Bounds from concavity in the pair-hopping model on the sawtooth chain at n = 1

Spin-½ electrons move on an infinite one-dimensional lattice with sites A and B in each cell. Each cell's bonds, with the far end's cell offset in brackets, are of two types:
  α (base): A–A(1), with t = 1, W = −1
  β (teeth): A–B, B–A(1), with t = 1.4, W = −1.96
Coordination numbers are 4 for A, and 2 for B.

  H = Σ_bonds [−t T_ij − W P_ij] + Σ_sites U d_i,

with T_ij = Σ_σ (c†_iσ c_jσ + h.c.), n_i = n_i↑ + n_i↓, d_i = n_i↑ n_i↓ and P_ij = c†_i↑ c†_i↓ c_j↓ c_j↑ + h.c. Here U = 4. There is n = 1 electron per site, and e is the ground-state energy per site. What do energy bounds at other values of U prove about w = ⟨∂H/∂U⟩ per site, in any ground state at U = 4?

Bounds on e and w are rounded outwards (lower ones down, upper ones up). Gaps come from the printed numbers.

Here w = 0.5⟨d_i on A⟩ + 0.5⟨d_i on B⟩, averaged over equivalent terms. The ground state at U = 4 is a trial state at any other U, so e(U) ≤ e(4) + (U − 4)w. A lower bound at a larger U therefore limits w from below, and one at a smaller U from above.

Lower bounds come from Anderson's argument. In a symmetry-averaged state equivalent terms have equal means, so one cell of H − μ Σ n_i has the same mean as any cluster operator h with the same total coefficient for each type of term. That mean is at least the lowest level of h over all particle numbers. The coefficients are optimized on the sites A0 B0 A1 B1, and then on A0 B0 A1 B1 A2 B2 A3, there with T_ij and S_i·S_j allowed on further pairs (S_i the spin at i), in 2 s a point. Sites are named by position, so B1 is site B of cell 1. Upper bounds are from matrix-product states of bond dimension up to 56. The gap between the two is given relative to the energy that the upper bound gains over uncorrelated sites, filled at random so as to minimize just the on-site terms. These have energy 0.

At U = 4, with sites numbered from 1 as listed, the coefficients on four sites, at μ = 2.95, round to
  h = −T_13 − 1.312 T_12 − 1.386 T_23 − 0.102 T_34 + P_13 + 1.811 P_12 + 1.955 P_23 + 0.154 P_34 + 1.851 d_1 + 2.149 d_3 + 4.01 d_2 − 0.01 d_4 − 1.421 n_1 − 1.529 n_3 − 2.975 n_2 + 0.025 n_4.
With 0, 1, 2, … electrons the lowest levels are about 0.00, −4.65, −7.81, −7.943, −7.943, −7.943, −7.66, −6.14, −3.80. The proved minimum gives e ≥ [−7.9429 + 2.95 × 2]/2 ≥ −1.0215. A separate certificate, not shown, has less rounded coefficients, and its own minimum over all particle numbers gives −1.0213.

At U = 8, the coefficients on four sites, at μ = 4.87, round to
  h = −T_13 − 1.22 T_12 − 1.41 T_23 − 0.17 T_34 + P_13 + 2.31 P_12 + 2.41 P_23 − 0.8 P_34 + 2.26 d_1 + 5.74 d_3 + 7.99 d_2 + 0.01 d_4 − 1.62 n_1 − 3.25 n_3 − 4.89 n_2 + 0.02 n_4.
The levels are about 0.00, −6.23, −10.27, −11.008, −11.010, −11.008, −10.32, −7.76, −3.48. The proved minimum gives e ≥ [−11.0099 + 4.87 × 2]/2 ≥ −0.6350. A separate certificate with less rounded coefficients gives −0.6343.

The table's other lower bounds, including all those on 7 sites, come from separate certificates that are not shown. Unless stated otherwise, what follows uses the better lower bound in each row.
U | lower bound, 4 sites | lower bound, 7 sites | upper bound | gap
0 | −1.9206 | −1.7807 | – | –
1 | −1.6482 | −1.5434 | – | –
2 | −1.4031 | −1.3341 | −1.3304 | 0.28%
3 | −1.1905 | −1.1469 | – | –
4 | −1.0213 | −0.9813 | −0.9767 | 0.47%
6 | −0.7882 | −0.7295 | – | –
8 | −0.6343 | −0.5718 | −0.5505 | 3.9%
12 | −0.4505 | −0.4034 | – | –
16 | −0.3474 | −0.3135 | – | –

The chords from U = 4 are:
  to 0: w ≤ (−0.9767 + 1.7807)/4 ≤ 0.201
  to 1: w ≤ (−0.9767 + 1.5434)/3 ≤ 0.189
  to 2: w ≤ (−0.9767 + 1.3341)/2 ≤ 0.179
  to 3: w ≤ (−0.9767 + 1.1469) ≤ 0.171
  to 6: w ≥ (−0.7295 + 0.9767)/2 ≥ 0.123
  to 8: w ≥ (−0.5718 + 0.9767)/4 ≥ 0.101
  to 12: w ≥ (−0.4034 + 0.9767)/8 ≥ 0.071
  to 16: w ≥ (−0.3135 + 0.9767)/12 ≥ 0.055
So 0.123 ≤ w ≤ 0.171, from U = 6 and 3. The trial state has 0.156 (uncertified). With four sites the range is 0.094 to 0.214.

At U = 2 the best chords go to 3 and 1: w ≥ (−1.1469 + 1.3304) ≥ 0.183 and w ≤ (−1.3304 + 1.5434) ≤ 0.213, against 0.198 in the trial state.
At U = 8 the best chords go to 12 and 6: w ≥ (−0.4034 + 0.5505)/4 ≥ 0.036 and w ≤ (−0.5505 + 0.7295)/2 ≤ 0.090, against 0.056 in the trial state.
Thus w falls by at least 0.093 from U = 2 to 8. Concavity also fills in the table: e(5) is at least the average of −0.9813 and −0.7295, so at least −0.8554, and at most −0.9767 + 1 × (0.171) ≤ −0.8057.